Building Bazley's bound for ¹Ag, ³B₃u and ¹B₃u in Li₂H₂⁶⁺ (square, R = 2 bohr)

Two electrons move in the continuum around fixed nuclei: Li(1), H(1), Li(2) and H(2) go round a square of side R, where R = 2. In atomic units Ĥ = h₁ + h₂ + 1/r₁₂, with h = −∇²/2 − 3/r_Li(1) − 1/r_H(1) − 3/r_Li(2) − 1/r_H(2). Energies omit the nuclear repulsion, 4·3/2 + 1/2.828 + 9/2.828 ≈ 9.536. The point group is D2h, with Li(1) at (1.41, 0, 0), H(1) at (0, 1.41, 0), Li(2) at (−1.41, 0, 0) and H(2) at (0, −1.41, 0). In each of the sectors ¹Ag (totally symmetric), ³B₃u (transforming like x) and ¹B₃u, the levels are E₀ ≤ E₁ ≤ …, with each multiplet counted once. Which configurations carry the lower bound on E₀?

Bounds are rounded outwards (lower ones down, upper ones up), and M's diagonal is rounded up with a margin. Gaps and percentages come from the printed numbers.

The states of h below −1.62 are counted by the eigenvalues above 1 of its Birman–Schwinger kernel. Expanding that in 2024 Sturmians, with a bound on the rest, shows that eigenvalue number 25 is at most 0.993, so there are only 24: 6×ag + 4×b₃u + 4×b₂u + 4×b₁u + 2×b₁g + 2×b₂g + b₃g + au. Gaussian orbitals |i⟩ approximate those, and 2×b₃u + 2×ag + b₂u + b₁u + b₁g + b₂g more, marked °, allow for correlation. Bounds on their residuals prove h ≥ Σ eᵢ|i⟩⟨i| − 1.62(1 − P), where P projects on all 32. These are the main ones used below, with their radius about the centre of charge, their mean inverse distance from each kind of centre (which shows where they sit) and their e:

orbital | √⟨r²⟩ | ⟨1/r_Li(1)⟩ | ⟨1/r_H(1)⟩ | e
1ag | 1.48 | 1.65 | 0.51 | −6.598
1b₃u | 1.50 | 1.69 | 0.51 | −6.564
2ag | 1.31 | 0.72 | 0.77 | −4.048
3ag | 2.2 | 0.54 | 0.58 | −2.860
2b₃u | 2.4 | 0.62 | 0.44 | −2.644
3b₃u | 2.0 | 0.69 | 0.50 | −2.596
4ag | 2.3 | 0.51 | 0.57 | −2.511
5ag | 2.7 | 0.47 | 0.40 | −2.122
6ag | 3.5 | 0.35 | 0.41 | −1.713
5b₃u° | 2.3 | 0.83 | 0.46 | −1.469
7ag° | 2.4 | 1.04 | 0.75 | −1.430
6b₃u° | 2.3 | 1.39 | 0.44 | −1.391
8ag° | 2.6 | 0.89 | 0.53 | −0.788

Without repulsion a configuration has its bare energy, the sum of its e. A state with an electron outside P is only known to lie above −6.598 − 1.62 = −8.218, a ceiling on every bound from these orbitals. Bazley's projection restores part of the repulsion: by Cauchy–Schwarz, 1/r₁₂ is at least the operator that is (Q r₁₂ Q)⁻¹ on a set Q of configurations and 0 elsewhere, so that replacement lowers every level. A bound is set either by an eigenvalue of the matrix inside Q or by something left outside. Q starts from the lowest configuration. Each later step adds the lowest one outside if that holds the bound down, and otherwise the one that gains most at that step. The first few give a certificate: with their bare energies D on a diagonal and a rounded matrix M ≥ Q r₁₂ Q, completing squares in D + M⁻¹ − x leaves as many negative ones as there are eigenvalues below x. That is done with the exact M⁻¹ and shown rounded, without terms under 0.0005, and rounding M and x can leave it a little below the table's row for the same configurations. The conclusions use each table's last row, and not these short certificates.

¹Ag has 8·9/2 (ag⊗ag) + 6·7/2 (b₃u⊗b₃u) + 5·6/2 (b₂u⊗b₂u) + 5·6/2 (b₁u⊗b₁u) + 3·4/2 (b₁g⊗b₁g) + 3·4/2 (b₂g⊗b₂g) + 1·2/2 (b₃g⊗b₃g) + 1·2/2 (au⊗au) = 101 configurations. From above, 128 correlated Gaussians give −12.7908, which leaves 0.4052 to recover from bare (1ag)².

added to Q | its bare energy | bound set by | E₀ ≥ | recovered
(1ag)² | −6.598 − 6.598 = −13.196 | (1b₃u)² | −13.128 | 16.8%
(1b₃u)² | −6.564 − 6.564 = −13.128 | Q's matrix | −12.809 | 95.5%
1b₃u 3b₃u | −6.564 − 2.596 = −9.160 | Q's matrix | −12.806 | 96.2%
1b₃u 5b₃u° | −6.564 − 1.469 = −8.033 | Q's matrix | −12.804 | 96.7%
1ag 2ag | −6.598 − 4.048 = −10.646 | Q's matrix | −12.803 | 97.0%
1ag 3ag | −6.598 − 2.860 = −9.458 | Q's matrix | −12.801 | 97.5%
1ag 8ag° | −6.598 − 0.788 = −7.386 | Q's matrix | −12.801 | 97.5%
all 101 |  | Q's matrix | −12.800 | 97.7%

For the first three, with x = −12.807:

rows of M | rows of M⁻¹, to four decimals | diagonal of D + M⁻¹ − x
1.776  −1.042  −0.174 | 0.8585  0.4983  0.0312 | 0.4695
−1.042  1.785  0.163 | 0.4983  0.8533  −0.0240 | 0.5323
−0.174  0.163  2.182 | 0.0312  −0.0240  0.4626 | 4.1096

The quadratic form is about 4.110(v₃ + 0.008v₁ − 0.006v₂)² + 0.532(v₂ + 0.937v₁)² + 0.0023v₁². Outside Q nothing is below 1ag 2ag at −10.646, so E₀ ≥ −12.807, against the table's −12.806. Ignoring everything outside Q, (1ag)² alone, with its own ⟨r₁₂⟩, would give the false −13.196 + 1/1.775 ≈ −12.633. Using only M's diagonal would give −12.633, which is 0.1578 above the upper bound.

³B₃u has 8·6 (ag⊗b₃u) + 5·3 (b₂u⊗b₁g) + 5·3 (b₁u⊗b₂g) + 1·1 (b₃g⊗au) = 79 configurations. From above, 128 correlated Gaussians give −12.7898, which leaves 0.3722 to recover from bare 1ag 1b₃u.

added to Q | its bare energy | bound set by | E₀ ≥ | recovered
1ag 1b₃u | −6.598 − 6.564 = −13.162 | Q's matrix | −12.808 | 95.1%
1b₃u 2ag | −6.564 − 4.048 = −10.612 | Q's matrix | −12.805 | 95.9%
1b₃u 3ag | −6.564 − 2.860 = −9.424 | Q's matrix | −12.803 | 96.5%
1ag 3b₃u | −6.598 − 2.596 = −9.194 | Q's matrix | −12.801 | 97.0%
1ag 5b₃u° | −6.598 − 1.469 = −8.067 | Q's matrix | −12.800 | 97.3%
1b₃u 8ag° | −6.564 − 0.788 = −7.352 | Q's matrix | −12.800 | 97.3%
1b₃u 6ag | −6.564 − 1.713 = −8.277 | Q's matrix | −12.799 | 97.5%
all 79 |  | Q's matrix | −12.799 | 97.5%

For the first three, with x = −12.804:

rows of M | rows of M⁻¹, to four decimals | diagonal of D + M⁻¹ − x
2.823  −0.236  −0.202 | 0.3605  0.0473  0.0329 | 0.0025
−0.236  1.912  −0.164 | 0.0473  0.5322  0.0395 | 2.7242
−0.202  −0.164  2.451 | 0.0329  0.0395  0.4134 | 3.7934

The quadratic form is about 3.793(v₃ + 0.009v₁ + 0.010v₂)² + 2.724(v₂ + 0.017v₁)² + 0.0014v₁². Outside Q nothing is below 1ag 2b₃u at −9.242, so E₀ ≥ −12.804, against the table's −12.803.

¹B₃u has 8·6 (ag⊗b₃u) + 5·3 (b₂u⊗b₁g) + 5·3 (b₁u⊗b₂g) + 1·1 (b₃g⊗au) = 79 configurations. From above, 128 correlated Gaussians give −11.4629, which leaves 1.6991 to recover from bare 1ag 1b₃u.

added to Q | its bare energy | bound set by | E₀ ≥ | recovered
1ag 1b₃u | −6.598 − 6.564 = −13.162 | Q's matrix | −11.808 | 79.7%
1b₃u 2ag | −6.564 − 4.048 = −10.612 | Q's matrix | −11.787 | 80.9%
1ag 2b₃u | −6.598 − 2.644 = −9.242 | Q's matrix | −11.770 | 81.9%
1ag 6b₃u° | −6.598 − 1.391 = −7.989 | Q's matrix | −11.754 | 82.9%
1b₃u 7ag° | −6.564 − 1.430 = −7.994 | Q's matrix | −11.737 | 83.9%
1b₃u 4ag | −6.564 − 2.511 = −9.075 | Q's matrix | −11.722 | 84.8%
1b₃u 5ag | −6.564 − 2.122 = −8.686 | Q's matrix | −11.710 | 85.5%
all 79 |  | Q's matrix | −11.632 | 90.0%

For the first three, with x = −11.772:

rows of M | rows of M⁻¹, to four decimals | diagonal of D + M⁻¹ − x
0.739  −0.174  −0.150 | 1.4058  0.1438  0.0924 | 0.0158
−0.174  1.822  −0.188 | 0.1438  0.5677  0.0498 | 1.7277
−0.150  −0.188  2.574 | 0.0924  0.0498  0.3975 | 2.9275

The quadratic form is about 2.928(v₃ + 0.032v₁ + 0.017v₂)² + 1.727(v₂ + 0.082v₁)² + 0.0012v₁². Outside Q nothing is below 1b₃u 3ag at −9.424, so E₀ ≥ −11.772, against the table's −11.770.

Taking out of the full Q every configuration with an orbital of one symmetry lowers the bounds by:

orbitals | ¹Ag | ³B₃u | ¹B₃u
ag | 0.396 (to bare (1ag)²) | 0.363 (to bare 1ag 1b₃u) | 1.530 (to bare 1ag 1b₃u)
b₃u | 0.328 (to bare (1b₃u)²) | 0.363 (to bare 1ag 1b₃u) | 1.530 (to bare 1ag 1b₃u)
b₁u | under 0.001 | under 0.001 | 0.016
b₂g | under 0.001 | under 0.001 | 0.016
b₂u | under 0.001 | under 0.001 | 0.014
b₁g | under 0.001 | under 0.001 | 0.014
b₃g | under 0.001 | under 0.001 | under 0.001
au | under 0.001 | under 0.001 | under 0.001

The full bounds took 36 s. In the vector that attains each (uncertified), the slack comes from the projected repulsion and from replacing h by e. Those two parts reach from the unrounded bound up to that vector's own true energy, and so need not add up to the gap to the Gaussians' upper bound. That gap is also given relative to the ionization energy (the ion's ground energy, from a separate trial function, less this level's upper bound: −6.594 + 12.790 = 6.196 for ¹Ag, −6.594 + 12.789 = 6.195 for ³B₃u, −6.594 + 11.462 = 4.868 for ¹B₃u).

sector | leading weights | true − projected repulsion | ⟨h₁ + h₂⟩ − bare | gap
¹Ag | (1ag)² 0.532, (1b₃u)² 0.467, 1ag 2ag 0.00021 | 0.3643 − 0.3638 = 0.0005 | 0.0080 | 0.0092 (0.15%)
³B₃u | 1ag 1b₃u 0.999, 1b₃u 2ag 0.00024 | 0.3631 − 0.3626 = 0.0005 | 0.0079 | 0.0092 (0.15%)
¹B₃u | 1ag 1b₃u 0.977, 1b₃u 2ag 0.012, 1ag 2b₃u 0.0035 | 1.6358 − 1.4515 = 0.1843 | 0.0139 | 0.1691 (3.5%)